Bounds on the charge dispersion of a superconducting island with Josephson energy −10 cos φ + 8 cos 2φ + 4 cos 3φ

A superconducting island has H = 4(n − g)² + V in units of its charging energy e²/2C, with V = −10 cos φ + 8 cos 2φ + 4 cos 3φ. The phase φ has period 2π, and n = −i d/dφ counts Cooper pairs, with no cut-off. The offset charge is g. V has local minima of −13.2 at φ ≈ ±1.14; a local maximum of 2.00 at φ = 0; a local maximum of 14.0 at φ = π. Bound the charge dispersion, Δ, which is the ground energy at g = ½ minus that at g = 0.

Bounds, including derived ones, are rounded outwards (lower ones down, upper ones up). The relative width of Δ's interval comes from the printed numbers.

Gauging g away makes ψ periodic at g = 0 and antiperiodic at g = ½. Let E₀ be the lowest periodic level, and E₊ and E₋ the lowest even and odd antiperiodic ones, so that Δ = min(E₊, E₋) − E₀. In z = cos φ, V = 16z³ + 16z² − 22z − 8. Each of these states has the sign of a known function G, so μₜ = ∫zᵗ Gψ dφ are moments of a positive measure (Handy and Bessis). Write (H − E)Gh = GR, with primes for d/dz. Then ∫GRψ = 0 for h = zᵗ is their recursion, and their Hankel minors are nonnegative.
For E₀, with G = 1 and μ₀ = 1:
  R = (4z² − 4)h″ + 4zh′ + (16z³ + 16z² − 22z − 8 − E)h
  16μₜ₊₃ + 16μₜ₊₂ − 22μₜ₊₁ + [4(t² − 2) − E]μₜ − 4t(t − 1)μₜ₋₂ = 0
  μ₃ = (8 + E + 22μ₁ − 16μ₂)/16
  μ₄ = (−8 − E − 18μ₁ + Eμ₁ + 38μ₂)/16
  μ₅ = (216 + 19E + 386μ₁ − 8Eμ₁ − 544μ₂ + 8Eμ₂)/128
  μ₂μ₄ − μ₃² = (−64 − 16E − E² − 352μ₁ − 44Eμ₁ + 128μ₂ + 16Eμ₂ − 484μ₁² + 416μ₁μ₂ + 16Eμ₁μ₂ + 352μ₂²)/256 ≥ 0
For E₊, with G = cos(φ/2) and μ₀ = 1:
  R = (4z² − 4)h″ + (8z − 4)h′ + (16z³ + 16z² − 22z − 7 − E)h
  16μₜ₊₃ + 16μₜ₊₂ − 22μₜ₊₁ + [(4t² + 4t − 7) − E]μₜ − 4tμₜ₋₁ − 4t(t − 1)μₜ₋₂ = 0
  μ₃ = (7 + E + 22μ₁ − 16μ₂)/16
  μ₄ = (−3 − E − 23μ₁ + Eμ₁ + 38μ₂)/16
  μ₅ = (165 + 19E + 490μ₁ − 8Eμ₁ − 616μ₂ + 8Eμ₂)/128
  μ₂μ₄ − μ₃² = (−49 − 14E − E² − 308μ₁ − 44Eμ₁ + 176μ₂ + 16Eμ₂ − 484μ₁² + 336μ₁μ₂ + 16Eμ₁μ₂ + 352μ₂²)/256 ≥ 0
For E₋, with G = sin(φ/2) and μ₀ = 1:
  R = (4z² − 4)h″ + (8z + 4)h′ + (16z³ + 16z² − 22z − 7 − E)h
  16μₜ₊₃ + 16μₜ₊₂ − 22μₜ₊₁ + [(4t² + 4t − 7) − E]μₜ + 4tμₜ₋₁ − 4t(t − 1)μₜ₋₂ = 0
  μ₃ = (7 + E + 22μ₁ − 16μ₂)/16
  μ₄ = (−11 − E − 23μ₁ + Eμ₁ + 38μ₂)/16
  μ₅ = (229 + 19E + 362μ₁ − 8Eμ₁ − 616μ₂ + 8Eμ₂)/128
  μ₂μ₄ − μ₃² = (−49 − 14E − E² − 308μ₁ − 44Eμ₁ + 48μ₂ + 16Eμ₂ − 484μ₁² + 336μ₁μ₂ + 16Eμ₁μ₂ + 352μ₂²)/256 ≥ 0

An h with R > 0 contradicts this, and so excludes E. For G = 1 and E = −3.6,
  h = z³ + 0.6z² − 1.7z − 1.2
  h′ = 3z² + 1.2z − 1.7
  h″ = 6z + 1.2
  R = 16z⁶ + 25.6z⁵ − 39.6z⁴ − 28z³ + 25.16z² + 3.08z + 0.48
R is positive for −1 < z < 1, with minimum 0.39 at z ≈ −0.0565. Here h changes sign at z ≈ −0.760. Kept only where h < 0, so that hR < 0, the test function is a trial state of energy below E, so E₀ < −3.6.
For G = cos(φ/2) and E = −7,
  h = −z³ − 2z² + 1.4z + 4
  h′ = −3z² − 4z + 1.4
  h″ = −6z − 4
  R = −16z⁶ − 48z⁵ + 12.4z⁴ + 82.4z³ − 2.8z² − 36.8z + 10.4
R is positive for −1 < z < 1, with minimum 0.22 at z ≈ 0.424. As h > 0 too, the local energy E + R/h exceeds E, and E₊ > −7 (Barta).
The table has the best bounds found as more moments are used, each with an exactly checked h. Diagonalization guides the search for E.

moments up to | E₀ | E₊ | E₋ | Δ | seconds
z⁴ | [−12.2, 3.9] | [−12.1, 4.4] | [−7.7, 8.3] | ≤ 16.6 | 0.08
z⁶ | [−6.5, −4.1] | [−6.4, −4.1] | [−4.8, 0.4] | ≤ 2.4 | 0.08
z⁸ | [−5.71, −5.07] | [−5.46, −5.29] | [−3.36, −2.73] | ≤ 0.42 | 0.08
z¹⁰ | [−5.422, −5.365] | [−5.373, −5.347] | [−3.010, −2.993] | ≤ 0.075 | 0.09
z¹² | [−5.3941, −5.3929] | [−5.3621, −5.36106] | [−3.00383, −3.00300] | [0.03080, 0.03304] | 0.1
z¹⁶ | [−5.3935473, −5.3935446] | [−5.36151404, −5.36151332] | [−3.00343235, −3.0034313] | [0.03203056, 0.03203398] | 0.2

The last interval for Δ has a width of 1.1×10⁻⁴ times its midpoint. At g = ½ the ground state is even about φ = 0 in this gauge, and the first excitation energy lies in [2.35808097, 2.35808274].

The same method gives Δ as the capacitance is scaled, with V and the unit of energy kept.

factor | Δ
0.5 | [0.26115, 0.26142]
1 | [0.03203056, 0.03203398]
2 | [0.001712966, 0.001712978]
3 | [0.000170092, 0.000170186]